A dilute three-dimensional Bose gas with a hard core and three repulsive steps

Spinless bosons fill space, with ħ = mass = 1 and a pair potential v(r) that is infinite for r < 0.2, 100 up to r = 0.8, 16 up to r = 0.9, 1 up to r = 1 and 0 beyond. We bound the ground-state energy per particle, e, in the thermodynamic limit, at the densities n = 0.00002, n = 5×10⁻⁸, n = 5×10⁻¹² and n = 10⁻¹⁶.

Bounds on e are rounded outwards (lower ones down, upper ones up), and the gaps between them come from the printed numbers. Each k² is rounded down.

Solve ∇²f = vf outwards, with sinh(κr)/r and cosh(κr)/r, κ = √v: κ = 10 gives f′/f = 8.750 at r = 0.8, κ = 4 gives f′/f = 4.797 at r = 0.9 and κ = 1 gives f′/f = 2.781 at r = 1. Matching 1 − a/r gives the scattering length a = 2.781/3.781 = 0.7355. Energies marked * are in units of the dilute limit, 2πna.

Dyson's lemma. If −∇²f + vf = k²f has f > 0 and f′ ≥ 0 up to R, then integrating along rays in the other particles' Voronoi cells gives H ≥ k²X/2, where X counts the particles with a neighbour within R. The others form a packing, so their share is at most √2/(nR³) (Hales), and e ≥ k²(1 − share)/2.

From above, take such an f with f′(b) just above 0, scaled to 1 from b on. Its product over pairs has e = (n/2)∫g(v − ½∇²ln f) (Jackson–Feenberg). The bracket is nonnegative, and as f ≤ 1 the pair distribution obeys g ≤ f²/(1 − h)², with h = n∫(1 − f²). So e ≤ e₂/(1 − h)², where e₂ = (n/2)∫(f′² + vf²).

Quantity | n = 0.00002 | n = 5×10⁻⁸ | n = 5×10⁻¹² | n = 10⁻¹⁶
na³ | 7.96×10⁻⁶ | 1.99×10⁻⁸ | 1.99×10⁻¹² | 3.98×10⁻¹⁷
R | 51 | 370 | 8800 | 320000
k² | 0.000017 | 4.37×10⁻⁸ | 3.23×10⁻¹² | 6.73×10⁻¹⁷
packed share | 0.533 | 0.558 | 0.415 | 0.432
e* ≥ | 0.0429 | 0.0417 | 0.0408 | 0.0413
b | 20 | 150 | 3000 | 100000
h | 0.01507 | 0.00209 | 0.0000832 | 1.85×10⁻⁶
e₂* | 1.04586 | 1.0059 | 1.0003 | 1.0000
e* ≤ | 1.0782 | 1.0102 | 1.0005 | 1.0001

Cells (Lieb–Yngvason). In Neumann cells of side ℓ, keep a share η of the kinetic energy, with gap Δ = ηπ²/(2ℓ²), and turn the rest into UX, with U = (1 − η)k²/2. In the constant state |0⟩ of p particles, let q be the chance that a pair is within R, and q₀ ≤ 1 its value without walls. Then ⟨X⟩ ≥ x = p(q/q₀)(1 − (1 − q₀)^(p−1)), and counting pairs gives ⟨X²⟩/⟨X⟩ ≤ w = min(p, p(p − 1)q[2 + (p − 2)(4q₀ + (p − 3)q)]/x). Since X ≥ X|0⟩⟨0|X/⟨X⟩, the cell's energy Eₚ is at least the smaller root of E² − (Δ + Uw)E + ΔUx, and E₁ = 0. If Eₚ ≥ μp − c up to a p at which Eₚ ≥ μp, superadditivity extends that to all p, and e ≥ μ − c/(nℓ³). The tables show a few p, and their x, w and Eₚ* use unrounded inputs.

n = 0.00002: ℓ = 47, R = 20, k² = 0.000295 and η = 0.28 give Δ* = 6.77, U* = 1.15 and q = 0.1896. Take μ* = 0.3354.
p | 2 | 4 | 6
x | 0.3792 | 1.620 | 3.022
w | 2.000 | 4.000 | 6.000
Eₚ* | 0.3378 | 1.245 | 2.018
Eₚ* − μ*p | −0.333 | −0.0966 | 0.0056
The worst of all p ≤ 6 is p = 1, so e* ≥ 0.3354 − 0.3354/2.07646, which certifies 0.173.

n = 5×10⁻⁸: ℓ = 430, R = 110, k² = 0.00000167 and η = 0.24 give Δ* = 27.7, U* = 2.75 and q = 0.05165. Take μ* = 0.5972.
p | 2 | 3 | 10 | 17
x | 0.1033 | 0.2990 | 3.537 | 8.609
w | 2.000 | 2.363 | 9.379 | 17.00
Eₚ* | 0.2385 | 0.6789 | 5.627 | 10.21
Eₚ* − μ*p | −0.9559 | −1.1127 | −0.345 | 0.0576
The worst of all p ≤ 17 is p = 3, so e* ≥ 0.5972 − 1.1127/3.97535, which certifies 0.317.

n = 5×10⁻¹²: ℓ = 14000, R = 1800, k² = 3.78×10⁻¹⁰ and η = 0.13 give Δ* = 142, U* = 7.12 and q = 0.007670. Take μ* = 1.138.
p | 2 | 6 | 13 | 27 | 41
x | 0.01534 | 0.2261 | 1.140 | 4.826 | 10.62
w | 2.000 | 2.275 | 3.397 | 8.360 | 17.47
Eₚ* | 0.09926 | 1.457 | 7.244 | 28.11 | 49.45
Eₚ* − μ*p | −2.17674 | −5.371 | −7.55 | −2.616 | 2.792
The worst of all p ≤ 41 is p = 13, so e* ≥ 1.138 − 7.55/13.72, which certifies 0.587.

n = 10⁻¹⁶: ℓ = 810000, R = 48000, k² = 1.99×10⁻¹⁴ and η = 0.053 give Δ* = 863, U* = 20.4 and q = 0.0008147. Take μ* = 1.5731.
p | 2 | 26 | 52 | 128 | 203
x | 0.001629 | 0.5241 | 2.114 | 12.54 | 30.65
w | 2.000 | 2.560 | 4.262 | 16.13 | 38.65
Eₚ* | 0.031724 | 10.189 | 40.926 | 229.28 | 448.24
Eₚ* − μ*p | −3.114476 | −30.7116 | −40.8752 | 27.9232 | 128.9007
The worst of all p ≤ 203 is p = 52, so e* ≥ 1.5731 − 40.8752/53.1441, which certifies 0.803.

Result | n = 0.00002 | n = 5×10⁻⁸ | n = 5×10⁻¹² | n = 10⁻¹⁶
e* ≥, cells reoptimized for Temple's Ux(Δ − Uw)/(Δ − Ux) | 0.153 | 0.281 | 0.575 | 0.801
best gap/upper bound | 84% | 69% | 41% | 20%